Completing the square for an inverse-square-plus-quartic potential in three dimensions

(a) A particle in three dimensions has H = −∇² + V with V = 4r⁴ + 2/r² (ħ²/2m = 1). E₀ is its lowest energy. Bound E₀ from below by factorizing H, and from above by a trial state.
(b) A particle in three dimensions has H = −∇² + V with V = 4r⁴ + 8/r² (ħ²/2m = 1). E₀ is its lowest energy with angular momentum ℓ = 3. The rest is as in (a).

Bounds are rounded outwards (lower ones down, upper ones up). Gaps, and the percentages by which bounds miss, come from the rounded numbers as printed.

(a) The ground state has no node, so work among radial states. Here ∇²ψ = ψ″ + 2ψ′/r, with weight r².

For real W(r), integrating ‖ψ′ + Wψ‖² by parts gives H = A†A + U, with A = d/dr + W and U = V + div W − W², where div W = W′ + 2W/r (it is enough to treat ψ that vanish near r = 0). As A†A ≥ 0, E₀ ≥ inf U, and a number lies under U if the difference can be written with no negative term.

With W = ar², U = (4 − a²)r⁴ + 4ar + 2/r², and inf U is largest near a = 2.00. For W = 2r²,
  div W = 8r and W² = 4r⁴
  U = 8r + 2/r²
  r²(U − 19/2) = 8r³ − 19r²/2 + 2 = (r − 4/5)²(8r + 29/10) + (2/5)(r − 3/5)² ≥ 0
so E₀ ≥ 19/2 = 9.5.

With W = br + a, U = 4r⁴ − b²r² − 2abr + 3b − a² + 2a/r + 2/r², and inf U is largest near a = −2.88 and b = 4.81. For W = 77r/16 − 23/8,
  div W = 231/16 − 23/(4r) and W² = 5929r²/256 − 1771r/64 + 529/64
  U = 4r⁴ − 5929r²/256 + 1771r/64 + 395/64 − 23/(4r) + 2/r²
  r²(U − 173/16) = 4r⁶ − 5929r⁴/256 + 1771r³/64 − 297r²/64 − 23r/4 + 2 = (r − 9/8)²[(r − 1/2)²(4r² + 13r + 5/2187) + 4(r − 5/8)² + 161r/8748 + 601/34992] + 14029r⁴/559872 + 473r³/23328 ≥ 0
so E₀ ≥ 173/16 > 10.812.

Upper bound. The mean energy of any trial state is at least E₀. The state ψ = r e^(−ar²/2) has ⟨rⁿ⁺²⟩/⟨rⁿ⟩ = (n + 5)/(2a), and kinetic energy 7a/6. So ⟨H⟩ = 7a/6 + 35/a² + 4a/3, which has a minimum near a = 3.04, and a = 3 gives E₀ ≤ 7/2 + 35/9 + 4 = 205/18 < 11.389.

A more flexible state does better. Take ψ = (1 + r²)φ with φ = r e^(−2r²), so that ψ′/φ = −4r³ − r + 1/r. Averaging over the normalized φ², ⟨rⁿ⁺²⟩/⟨rⁿ⟩ = (n + 5)/8, so ⟨1/r²⟩ = 8/3, ⟨r²⟩ = 5/8, ⟨r⁴⟩ = 35/64, ⟨r⁶⟩ = 315/512 and ⟨r⁸⟩ = 3465/4096. Then
  norm = ⟨r⁴ + 2r² + 1⟩ = 35/64 + 5/4 + 1 = 179/64
  kinetic = ⟨16r⁶ + 8r⁴ − 7r² − 2 + 1/r²⟩ = 315/32 + 35/8 − 35/8 − 2 + 8/3 = 1009/96
  potential = ⟨4r⁸ + 8r⁶ + 4r⁴ + 2r² + 4 + 2/r²⟩ = 3465/1024 + 315/64 + 35/16 + 5/4 + 4 + 16/3 = 64747/3072
and E₀ ≤ (1009/96 + 64747/3072)/(179/64) = 32345/2864 < 11.294.

So 10.812 ≤ E₀ ≤ 11.294, a gap of 7.4% of the zero-point energy (6.52). Numerically (uncertified) E₀ ≈ 11.2840. On the same scale the lower bounds 9.500 and 10.812 miss it by 27% and 7.2%, and the upper bounds 11.389 and 11.294 by 1.6% and 0.15%. In the numerical state, and for the last W, ⟨A†A⟩ makes up 16% of E₀ − 173/16 and ⟨U − 173/16⟩ the other 84%.

(b) Writing ψ = r³Yf(r), with Y a spherical harmonic, makes f a radial function in 9 dimensions, with ∇²f = f″ + 8f′/r and weight r⁸.

For real W(r), integrating ‖f′ + Wf‖² by parts gives H = A†A + U, with A = d/dr + W and U = V + div W − W², where div W = W′ + 8W/r (it is enough to treat f that vanish near r = 0).

With W = ar², U = (4 − a²)r⁴ + 10ar + 8/r², and inf U is largest near a = 2.00. For W = 2r²,
  div W = 20r and W² = 4r⁴
  U = 20r + 8/r²
  r²(U − 111/4) = 20r³ − 111r²/4 + 8 = 20r(r − 9/10)² + (33/4)(r − 54/55)² + 13/275 ≥ 0
so E₀ ≥ 111/4 = 27.75.

With W = br + a, U = 4r⁴ − b²r² − 2abr + 9b − a² + 8a/r + 8/r², and inf U is largest near a = −3.06 and b = 5.39. For W = 27r/5 − 61/20,
  div W = 243/5 − 122/(5r) and W² = 729r²/25 − 1647r/50 + 3721/400
  U = 4r⁴ − 729r²/25 + 1647r/50 + 15719/400 − 122/(5r) + 8/r²
  r²(U − 12077/400) = 4r⁶ − 729r⁴/25 + 1647r³/50 + 1821r²/200 − 122r/5 + 8 = (r − 4/3)²[(r − 2/3)²(4r² + 16r + 1739/225) + 4(r − 37/80)² + 4381/43200] + (437/1800)(r − 8/9)² ≥ 0
so E₀ ≥ 12077/400 > 30.192.

Upper bound. Take f = φ = r² e^(−13r²/6), so that f′/φ = 2/r − 13r/3. Averaging over the normalized φ², ⟨rⁿ⁺²⟩/⟨rⁿ⟩ = 3(n + 13)/26, so ⟨1/r²⟩ = 26/33, ⟨r²⟩ = 3/2 and ⟨r⁴⟩ = 135/52. Then
  kinetic = ⟨169r²/9 − 52/3 + 4/r²⟩ = 169/6 − 52/3 + 104/33 = 923/66
  potential = ⟨4r⁴ + 8/r²⟩ = 135/13 + 208/33 = 7159/429
and E₀ ≤ 923/66 + 7159/429 = 26317/858 < 30.673.

So 30.192 ≤ E₀ ≤ 30.673, a gap of 2.6% of the height above the bottom of the well (18.6). Numerically (uncertified) E₀ ≈ 30.6388. On the same scale the lower bounds 27.750 and 30.192 miss it by 16% and 2.4%, and the upper by 0.18%. In the numerical state, and for the last W, ⟨A†A⟩ makes up 5% of E₀ − 12077/400 and ⟨U − 12077/400⟩ the other 95%.